The low levels of He₄H⁸⁺ as a square pyramid

Nuclei 1–4 (charge 2) are at height z = 0, 1.4 from the z axis, at azimuths 0°, 90°, 180° and 270°; nucleus 5 (charge 1) is at (0,0,2.4). They are held fixed. An electron in ℝ³, at distances r₁, …, r₅ from them, has H = −½Δ − 2/r₁ − 2/r₂ − 2/r₃ − 2/r₄ − 1/r₅ in atomic units. Which levels lie below −2.88, and in what order?

Bounds are rounded outwards (lower ones down, upper ones up). Gaps come from the printed bounds.

The point group C₄v makes the sites within {1–4} equivalent. Its 5 symmetry sectors are named here by a function that belongs to each, about the centroid, (s) being the invariant one and φ the azimuth; (x,y) is 2-fold. The second level of (s) is called 2(s). One s orbital on each of the 5 sites spans 2×(s), (x,y) and (x²−y²), and the 15 p orbitals span 3×(s), 4×(x,y), (xy), 2×(x²−y²) and (sin 4φ).

The table gives the distances Rᵢⱼ and, from their unrounded values, the potential of the other charges Zⱼ and ⟨H⟩ (rounded up) in each nucleus's own 1s orbital.
site | to 1 | to 2 | to 3 | to 4 | to 5 | Σ Zⱼ/Rᵢⱼ | 1s energy
1 | 0 | 1.98 | 2.8 | 1.98 | 2.78 | 3.09 | −5.09
5 | 2.78 | 2.78 | 2.78 | 2.78 | 0 | 2.88 | −3.33

By Birman–Schwinger, the levels below −(2.4)²/2 are as many as the eigenvalues above 2.4 of Σ ZᵢPᵢₙ/n, where Zᵢ is site i's charge and Pᵢₙ projects on its shell n of Sturmians (hydrogen orbitals with exponent 2.4) in the inner product of −½Δ + 2.88. Past shell N, replacing 1/n by 0 can only lower that count, and by 1/(N+1) only raise it. The larger count is finite once 9/(N+1) < 2.4, from N = 3 on. Interval arithmetic gives these numbers of levels in each sector, and of states in all:
N | (s) | (x,y) | (xy) | (x²−y²) | others | states | time
2 | ≥1 | ≥0 | ≥0 | ≥0 | ≥0 | ≥1 | 20 ms
3 | 1–11 | 1–11 | 0–3 | 0–5 | 0–1 | 3–42 | 50 ms
4 | 2–5 | 1–4 | 0–1 | 0–2 | 0 | 4–16 | 60 ms
6 | 4 | 1–3 | 1 | 1 | 0 | 8–12 | 90 ms
8 | 4 | 2 | 1 | 1 | 0 | 10 | 0.2 s
So exactly 10 states, not counting spin, lie below −2.88.

Moving the exponent from 2.4 until a count changes encloses each level E.
level | N=4 (0.3 s) | N=8 (0.6 s) | N=13 (6.3 s) | functions | last gap/(−E)
1(s) | [−6.17, −4.88] | [−5.64, −5.49] | [−5.596, −5.561] | 607 | 0.6%
2(s) | [−4.21, −3.24] | [−3.794, −3.760] | [−3.7827, −3.7757] | 607 | 0.2%
3(s) | [−3.84, −2.39] | [−3.50, −3.37] | [−3.460, −3.432] | 607 | 0.8%
4(s) | [−3.41, −2.27] | [−3.099, −3.058] | [−3.0864, −3.0782] | 607 | 0.3%
1(x,y) | [−5.96, −3.89] | [−5.17, −4.94] | [−5.099, −5.041] | 1022 | 1%
2(x,y) | [−3.56, −2.06] | [−2.995, −2.955] | [−2.9821, −2.9754] | 1022 | 0.2%
1(xy) | [−3.49, −2.06] | [−3.229, −3.201] | [−3.2225, −3.2184] | 464 | 0.1%
1(x²−y²) | [−5.82, −2.84] | [−4.80, −4.47] | [−4.689, −4.601] | 555 | 2%
Of 21 pairs of levels in different sectors, these columns order 5, 21 and 21. N = 13 proves 1(s) < 1(x,y) < 1(x²−y²) < 2(s) < 3(s) < 1(xy) < 4(s) < 2(x,y).

The first excitation, to 1(x,y), costs between 0.462 and 0.555.

With all lengths times 0.5, N = 13 gives 1(s) in [−9.439, −9.427], 1(x,y) in [−7.237, −7.215], 1(x²−y²) in [−5.203, −5.166], 2(s) in [−5.8481, −5.8453], 3(s) in [−4.4903, −4.4883], 1(xy) in [−4.1077, −4.1059], 4(s) in [−4.1206, −4.1128] and 2(x,y) in [−3.8863, −3.8838]. So on the way 1(x²−y²) crosses 2(s) and 1(xy) crosses 4(s).